Randomly frozen atoms in a harmonic triangular lattice: the zero-point energy

Atoms of mass 1 (A) and 2 (B) on an infinite triangular lattice with A atoms on one sublattice and B atoms on the other two move in two dimensions. A spring along the unit vector d costs ½K(d·(x_i − x_j))², with K = 1 to first neighbours (3 springs per atom). Independently, with probability 1/5, each A atom is frozen in place.
Bound the quantum ground-state energy per atom, e, with ħ = 1.

Bounds and ranges are rounded outwards (lower ends down, upper ends up). Gaps come from the printed bounds.

Let ξ = 1 or 0 be the factor on an A atom's inverse mass, so that ξ_k = ⟨ξᵏ⟩ = 0.8 for every k ≥ 1. With D the force-constant matrix in mass-weighted coordinates, e = ½ tr √D per atom. This is 1.3212 to 1.3215 if every ξ = 1. It is jointly concave in the ξ's and, as a trace norm, jointly convex in their square roots. By Jensen's inequality, the uniform crystal with ξ = 0.8 gives e ≤ 1.2628, and that with ξ = 0.64 = ⟨√ξ⟩² gives e ≥ 1.2104.

At most μ₀ = 28/15 modes per atom can have ω > 0. The moments μ_k = tr Dᵏ per atom are sums over closed walks on the atoms. Staying has the matrix weight Σ K ddᵀ/m, and stepping along a spring −K ddᵀ/m. Using one A atom j times brings a factor ξ_j:
μ₁ = 2 + 2ξ₁ = 3.6
μ₂ = 7/2 + 2ξ₁ + 6ξ₂ = 9.9
μ₃ = 27/4 + (39/8)ξ₁ + 9ξ₂ + 18ξ₃ = 129/4
μ₄ = 55/4 + (97/8)ξ₁ + (45/2)ξ₂ + (5/8)ξ₁² + 36ξ₃ + 54ξ₄ = 113.85

Now 2e sums ω over the modes, and μ_k sums ω²ᵏ. By Hölder's inequality, e ≤ ½√(μ₀μ₁) ≤ 1.2962 and e ≥ ½√(μ₁³/μ₂) ≥ 1.0854. Polynomials that are nonnegative for ω ≥ 0 and have no odd power beyond ω, summed over the modes, do better:
(ω − 1)²(ω − 2)²(ω² + 6ω + 11) = ω⁶ − 12ω⁴ + 75ω² − 108ω + 44 ≥ 0, so 216e ≤ 44μ₀ + 75μ₁ − 12μ₂ + μ₃, or e ≤ 1.2296.
ω(ω − 1)²(ω − 2)²(11ω³ + 66ω² + 139ω + 108) = 11ω⁸ − 114ω⁶ + 411ω⁴ − 740ω² + 432ω ≥ 0, so 864e ≥ 740μ₁ − 411μ₂ + 114μ₃ − 11μ₄, or e ≥ 1.1796.

Such polynomials with n double roots need the moments up to μ_2n, and the best roots are Gauss nodes. The moments are exact, from an expansion in the fluctuations of ξ with the listed number of terms.
n | μ_2n/μ_(2n−1) | terms | e ≥ | e ≤ | gap/upper bound | seconds from n − 1 to n
2 | 3.53 | 669 | 1.191 | 1.229 | 3.1% | 0.004
3 | 3.75 | 2325 | 1.2080 | 1.2208 | 1.0% | 0.007
4 | 3.82 | 7479 | 1.2133 | 1.2193 | 0.49% | 0.02
5 | 3.85 | 22176 | 1.21593 | 1.21857 | 0.22% | 0.06
6 | 3.88 | 64263 | 1.21677 | 1.21835 | 0.13% | 0.2
8 | 3.91 | 501489 | 1.21770 | 1.21818 | 0.039% | 1
10 | 3.94 | 3734598 | 1.217968 | 1.218142 | 0.014% | 14
In all, 1.217968 ≤ e ≤ 1.218142.

At other probabilities, with n = 9:
probability | μ₁ | μ₂ | e ≥ | e ≤
0.1 | 3.8 | 10.7 | 1.26947 | 1.27002
0.25 | 3.5 | 9.5 | 1.191919 | 1.192153
0.5 | 3 | 7.5 | 1.061474 | 1.061524
0.75 | 2.5 | 5.5 | 0.930117 | 0.930124
0.9 | 2.2 | 4.3 | 0.850990 | 0.850991